The saturation field of the spin-3/2 Heisenberg chain with single-ion anisotropy and biquadratic exchange

Each site n ∈ ℤ has a spin Sₙ of length 3/2 (ħ = 1), and

H = H₀ − h Sᶻ_total, with H₀ = Σₙ [Sₙ·Sₙ₊₁ + 0.5 (Sᶻₙ)² − 0.2 (Sₙ·Sₙ₊₁)²].

Bracket h_sat, the least h at which the polarized state is a ground state.

Bounds and percentage ranges are rounded outwards (lower ends down, upper ends up). Excesses come from the printed numbers.

The polarized state has ⟨H₀⟩ = 9/4 + 0.5 × 9/4 − 0.2 × 81/16 = 2.3625 per site. A magnon (one spin lowered by a step) of momentum k costs h + T(k), with T(k) = −3.1 + 2.1 cos k.

With u = cos k, h + T = h + 2.1u − 3.1. This is h − 1 at k = 0 and h − 5.2 at k = π. Over all k, the largest root in h occurs at k = π. Below it a magnon lowers the energy, so h_sat ≥ h₁ = 5.2, where h + T = 2.1(u + 1).

N magnons that change H₀ by E prove h_sat ≥ −E/N. A site named twice is lowered twice. On Bloch sums of the magnon pairs S₁S₁, S₁S₂, S₁S₃ and S₁S₄ with momentum 0, H₀ changes by [[−7.6, 2.2√3, 0, 0], [2.2√3, −6.3, 2.1, 0], [0, 2.1, −6.2, 2.1], [0, 0, 2.1, −6.2]], with lowest level at most −11.2853, so h_sat ≥ 5.6426, above h₁. Each row below limits the span from the first magnon to the last, in sites, which cramps the larger N.

N | greatest span | states | momentum | mean span | h_sat ≥ | above h₁?
2 | 48 | 49 | 0 | 0.8 | 5.6556 | yes
3 | 24 | 325 | π | 2.5 | 5.6217 | yes
4 | 12 | 454 | 0 | 5.3 | 5.6507 | yes
5 | 8 | 478 | π | 5.2 | 5.6243 | yes
6 | 6 | 392 | 0 | 4.9 | 5.4560 | yes

The two magnons favour S₁S₁ (43%), S₁S₂ (41%) and S₁S₃ (11%), with the rest spread over other configurations. A matrix-product state of bond dimension 16 has ⟨H₀⟩ ≤ −0.63961 and ⟨Sᶻ⟩ ≥ 0.97216 per site, which gives h_sat ≥ (2.3625 + 0.63961)/(1.5 − 0.97216) ≥ 5.6875.

From above, H is the sum of the translates of

K = S₁·S₂ + (1/4) [(Sᶻ₁)² + (Sᶻ₂)²] − (1/5) (S₁·S₂)² − h[(1/2) (Sᶻ₁ + Sᶻ₂)],

whose polarized state lies below all its states with 1, 2, 3 and 4 magnons beyond h ≈ 5.200, 6.2111, 5.562 and 3.106 respectively (no larger number needs more than the highest of these), so h_sat ≤ 6.212. Longer runs of sites, and added terms that cancel between translates, give these upper bounds:

cluster | equal shares | best terms added | excess over 5.6875 | time
S₁S₂ | 6.212 | 6.212 | 9.2% | 0.06 s
S₁S₂S₃ | 6.688 | 5.916 | 4.0% | 0.1 s
S₁…S₄ | 6.644 | 5.792 | 1.8% | 0.3 s

So 5.6875 ≤ h_sat ≤ 5.792, which exceeds h₁ by 9.3 to 11.4%. The lower bound comes from the matrix-product state, and the upper from the row S₁…S₄, by separate certificates that are not printed.

With coupling g on (Sₙ·Sₙ₊₁)², and 2, 3 and 4 magnons kept within spans of only 32, 16 and 10 sites, which can understate or hide their binding:

g | h₁ | reached at | from 2 to 4 magnons | best upper bound on S₁…S₄
−0.1 | 6.1 | k = π | not needed | 6.1001
−0.3 | 4.3 | k = π | 5.6615 (N = 3) | 5.8900
−0.4 | 3.4 | k = π | 5.8917 (N = 3) | 6.0829
−0.6 | 1.6 | k = π | 6.5246 (N = 3) | 6.6399
−0.8 | 1 | k = 0 | 7.2324 (N = 3) | 7.3087